Saturation field of competing exchange on the pendant-spin Union Jack lattice, J = (1, 1, −1, 1)

Spins 1/2 sit on the infinite Union Jack lattice with one extra site hanging from every site. Its 2D cell has four sites (A, B, C, D), and A(1,0) is A shifted by (1,0) cells. Each cell's eight bonds form four symmetry classes:
class 1, J₁ = 1: A–A(1,0), A–A(0,1) (making a connected net)
class 2, J₂ = 1: A–B, A–B(1,0), A–B(0,−1), A–B(1,−1) (making a connected net)
class 3, J₃ = −1: A–C (to the pendant sites, making dimers)
class 4, J₄ = 1: B–D (to the pendant sites, making dimers)
H = Σ J Sᵢ·Sⱼ − h Σ Sᶻᵢ counts each bond once, with ħ = 1. Bound h*, the least h at which the fully polarized state is a ground state.

Bounds are rounded outwards (lower ones down, upper ones up). Gaps come from the printed bounds.

Let p₁, p₂, p₃, p₄ average the singlet projector Π = 1/4 − S·S by class, and n average ν = 1/2 − Sᶻ. A cell's energy exceeds the polarized state's by −2p₁ − 4p₂ + p₃ − p₄ + 4hn. Since 0 ≤ Πᵢⱼ ≤ νᵢ + νⱼ, and the antiferromagnetic couplings sum to 8 at A, 5 at B, 0 at C and 1 at D, h* ≤ 8.

Give a magnon, or one flipped spin, the amplitudes u = 10, 0, 1, 0 on A, B, C, D, changing sign with each step along the first or second axis. A bond's Π is then (Δu)²/2, and by class Σ(Δu)² is 2 × 20² = 800, 4 × 10² = 400, 81 and 0. So h* ≥ (800 + 400 − 81)/(2 × 101) = 1119/202 > 5.539.

This optimized state lies below the polarized one for h under its entry, by interval arithmetic.
state | h* ≥
one magnon, with Bloch phases (180°, 180°) per cell | 5.541
A search for compact bound states of two, three or four magnons found none that beats one magnon.

Spread the coefficients of −2p₁ − 4p₂ + p₃ − p₄ + 4hn over a cluster to make an operator W, perhaps with added terms whose weights cancel over equivalent places. If W ≥ 0, then summing its symmetry copies shows that no state lies below the polarized one, so h* ≤ h. Here is one of 6 clusters tried with tuned weights, the best trade-off of bound and simplicity in its size range:
I, a triangle with three of its 14 neighbours: A, B, A(0,1), D, C, C(0,1)
The table has the best h at which a search by Newton's method certified each, to 0.001, with the number of free weights in brackets.
cluster | sites | equal weights | tuned weights | added pair terms | added three-site terms | gap relative to 5.541 | seconds
I | 6 | 5.542 | none free | none free | none free | 0.018% | 0.1

At h = 5.55, number the sites of I from 1 to 6 and share out these weights evenly:
Π, class 1, total −2: −2 over 1–3
Π, class 2, total −4: −4 over 1–2, 2–3
Π, class 3, total 1: 1 over 1–5, 3–6
Π, class 4, total −1: −1 over 2–4
ν, A sites, total 5.55: 5.55 over 1, 3
ν, B sites, total 5.55: 5.55 over 2
ν, C sites, total 5.55: 5.55 over 5, 6
ν, D sites, total 5.55: 5.55 over 4
With 1 to 6 flipped spins, W's lowest levels are 0.0043, 2.7, 5.5, 8.6, 14, 22. Interval Cholesky factorization proves W ≥ 0.0043 outside the polarized state, where it vanishes, so h* ≤ 5.55. The table's 5.542 comes from a separate certificate at that h, with equal weights.

The best upper bound is the table's entry for I with equal weights, whose certificate isn't printed. So 5.541 ≤ h* ≤ 5.542. The two sides are only 0.001 apart.